Choosing moments to bound the energy of a seven-site cluster with nine bonds in the attractive Hubbard model

The seven sites have one orbital each, and the nine bonds are 1–2–3–4–5, 1–6, 2–4, 2–6, 2–7 and 3–5. The Hamiltonian is H = −t Σ hᵢⱼ + U Σ nᵢ↑nᵢ↓, where hᵢⱼ = Σσ (c†ᵢσ cⱼσ + h.c.) hops along a bond. Here t = −1 and U = −4, so energies are in units of |t|.

E₀ is the lowest energy of this finite lattice model with four electrons. Which of 11 families of constraints raise a lower bound on it most?

Bounds are rounded outwards (lower ones down, upper ones up), and in the table of candidates, shares between 1.5% and 2% are rounded down. Unless stated otherwise, gaps and percentages come from the printed numbers.

The one-electron levels are −2.077, −1 (twice), −0.715, 0.294, 1.552 and 2.946, so four free electrons leave an open shell, with two in the two orbitals at −1, at a total of −6.15. With the interaction, the best determinant found gives E₀ ≤ −10.646747, and a Lanczos vector of spin 0 over 441 determinants gives E₀ ≤ −11.289291. Their difference, 0.642544, serves as the correlation energy.

A ground state makes the matrix ⟨A†B⟩ positive semidefinite for A, B in any list of operators, and has ⟨A†(Σnᵢ − 4)⟩ = 0, so the least ⟨H⟩ under these conditions is a lower bound. The first list has 1, cᵢσ, nᵢ, nᵢ↑nᵢ↓, cᵢ↑cᵢ↓, the spins Sᵢ and their adjoints. Averaging over spin rotations and the four permutations of the sites that preserve H leaves 92 unknown moments, and the bound is −14.154467, which up to rounding is the free value plus U for two pairs. No state has the optimal moments found. They make site 2 empty, single and double with probabilities p₀ = 0.523, p₁ = 0.000 and p₂ = 0.477, for which Cauchy–Schwarz limits √(⟨h₁₂⟩² + ⟨h₂₃⟩² + ⟨h₂₄⟩² + ⟨h₂₆⟩² + ⟨h₂₇⟩²) to √(8p₁)(√p₀ + √p₂) = 0.00, yet they have √(0.620² + 0.902² + 0.902² + 0.620² + 0.918²) = 1.80.

At site 3 the equations of motion are
  [c₃↑, H] = c₂↑ + c₄↑ + c₅↑ − 4n₃↓c₃↑,
  [n₃↓c₃↑, H] = −4n₃↓c₃↑ + (n₃↓c₂↑ − S⁻₃c₂↓ + c†₂↓c₃↑c₃↓) + (n₃↓c₄↑ − S⁻₃c₄↓ + c†₄↓c₃↑c₃↓) + (n₃↓c₅↑ − S⁻₃c₅↓ + c†₅↓c₃↑c₃↓).
They suggest some of these 11 candidates, each taken together with adjoints, spin-rotated images and i ↔ j:
- Hubbard operators: nᵢ↓cᵢ↑ on the 7 sites
- hops: Σσ c†ᵢσ cⱼσ on the 9 bonds
- singlet pairs: cᵢ↑cⱼ↓ − cᵢ↓cⱼ↑ on the 9 bonds
- charge-dressed electrons: nᵢcⱼ↑ on the 9 bonds
- pair-dressed holes: c†ⱼ↓cᵢ↑cᵢ↓ on the 9 bonds
- electron triples: cᵢ↑cᵢ↓cⱼ↑ on the 9 bonds
- exchange operators: Sᵢ·Sⱼ on the 9 bonds
- distant charge dressings: nᵢcₖ↑ on the 9 pairs i, k two bonds apart
- distant pair dressings: c†ₖ↓cᵢ↑cᵢ↓ on the 9 pairs i, k two bonds apart
- three-site operators: the spin-½ parts of c†cc, one factor per site, on the 13 connected triples
- three-site density matrices: ρ ⪰ 0 on the 13 connected triples

Each round tries every candidate left. The table gives the share of the remaining gap that it closes, and the best is kept. A row ends when its family is kept. We stop after six rounds. Figures for sets whose bounds aren't printed use unrounded values.

candidate | round 1 | round 2 | round 3 | round 4 | round 5 | round 6
Hubbard operators | 82%
hops | 51% | 0% | 15% | 1.9% | 1% | 1.9%
singlet pairs | 0% | 0% | 0.2% | 0.5% | 4% | 5%
charge-dressed electrons | 0.3% | 61% | 54% | 56% | 61%
pair-dressed holes | 0% | 31% | 67%
electron triples | 0% | 0% | 1% | 14% | 9% | 14%
exchange operators | 0% | 0% | 21% | 4% | 0.2% | 0%
distant charge dressings | 0% | 2% | 8% | 8% | 21% | 47%
distant pair dressings | 0% | 2% | 14% | 12% | 37% | 50%
three-site operators | 3% | 17% | 60% | 74%
three-site density matrices | 82% | 65%

round | added | moments | largest block | seconds for the kept set | E₀ ≥ | gap/correlation energy
1 | Hubbard operators | 126 | 10 | 0.05 | −11.804944 | 80%
2 | three-site density matrices | 524 | 10 | 0.4 | −11.470430 | 28%
3 | pair-dressed holes | 573 | 20 | 0.5 | −11.348686 | 9.2%
4 | three-site operators | 1213 | 53 | 3.4 | −11.304867 | 2.4%
5 | charge-dressed electrons | 1361 | 63 | 5.3 | −11.295441 | 0.96%
6 | distant pair dressings | 1592 | 71 | 4.9 | −11.292379 | 0.48%

The charge-dressed electrons work together with the Hubbard operators: they raise the bound by 0.008 in round 1, but by 0.315 in round 2. Once the Hubbard operators are in, the gain from three-site density matrices falls from 2.341 to 0.334514. Leaving one family out of the final set multiplies its gap by 70 (Hubbard operators), 3.3 (three-site density matrices), 4.3 (pair-dressed holes), 5.5 (three-site operators), 3.2 (charge-dressed electrons) and 1.99 (distant pair dressings).

Here are some uncertified moments of the optima found, beside the symmetry-averaged trial state's. Spin correlations are left out where the energy needn't fix them yet.

moment | round 1 | round 2 | round 6 | trial state
⟨n₁⟩ | 0.425 | 0.254 | 0.147 | 0.134
⟨n₂⟩ | 1.129 | 1.118 | 1.192 | 1.196
⟨n₃⟩ | 0.807 | 0.980 | 1.061 | 1.075
⟨n₅⟩ | 0.307 | 0.267 | 0.256 | 0.251
⟨n₇⟩ | 0.101 | 0.147 | 0.136 | 0.135
⟨n₁↑n₁↓⟩ | 0.172 | 0.095 | 0.046 | 0.041
⟨n₂↑n₂↓⟩ | 0.446 | 0.442 | 0.459 | 0.460
⟨n₃↑n₃↓⟩ | 0.340 | 0.404 | 0.435 | 0.440
⟨n₅↑n₅↓⟩ | 0.114 | 0.092 | 0.091 | 0.089
⟨n₇↑n₇↓⟩ | 0.012 | 0.036 | 0.030 | 0.029
⟨h₁₂⟩ | −0.636 | −0.561 | −0.537 | −0.534
⟨h₁₆⟩ | −0.397 | −0.122 | 0.010 | 0.025
⟨h₂₃⟩ | −0.794 | −0.810 | −0.817 | −0.820
⟨h₂₇⟩ | −0.643 | −0.685 | −0.695 | −0.695
⟨h₃₄⟩ | −0.631 | −0.813 | −0.912 | −0.931
⟨S₁·S₂⟩ | – | −0.032 | −0.027 | −0.026
⟨S₁·S₆⟩ | – | −0.011 | −0.005 | −0.004
⟨S₂·S₃⟩ | – | −0.058 | −0.051 | −0.051
⟨S₂·S₇⟩ | – | −0.047 | −0.041 | −0.041

The mean occupations per one-electron orbital, each rounded on its own, are:

level | round 1 | round 2 | round 6 | trial state
−2.077 | 1.741 | 1.722 | 1.758 | 1.760
−1.000 | 0.873 | 0.851 | 0.830 | 0.831
−0.715 | 0.373 | 0.364 | 0.343 | 0.340
0.294 | 0.052 | 0.066 | 0.056 | 0.054
1.552 | 0.052 | 0.084 | 0.092 | 0.091
2.946 | 0.037 | 0.063 | 0.092 | 0.093

With the multipliers checked in interval arithmetic, the families kept give −11.292379 ≤ E₀ ≤ −11.289291. For other values of U, here is the bracket with the first list and Hubbard operators, and the share of it that one more family closes.

U | −8 | −2 | 1 | 2 | 4 | 8 | 16
E₀ ≤ | −18.057 | −8.444 | −5.790 | −5.540 | −5.247 | −5.002 | −4.847
E₀ ≥ | −18.605 | −8.769 | −5.918 | −5.765 | −5.638 | −5.590 | −5.557
hops | 0% | 0% | 10% | 6% | 4% | 3% | 2%
singlet pairs | 0% | 0% | 16% | 10% | 7% | 7% | 5%
charge-dressed electrons | 67% | 61% | 46% | 41% | 46% | 52% | 52%
pair-dressed holes | 31% | 33% | 57% | 39% | 24% | 14% | 8%
electron triples | 0% | 0% | 0% | 0% | 0% | 0% | 0%
exchange operators | 0% | 0% | 0% | 0% | 0% | 0% | 0%
distant charge dressings | 2% | 3% | 12% | 9% | 9% | 11% | 10%
distant pair dressings | 1% | 5% | 5% | 4% | 2% | 1% | 0.2%
three-site operators | 12% | 21% | 29% | 28% | 29% | 28% | 25%
three-site density matrices | 63% | 72% | 83% | 73% | 63% | 59% | 54%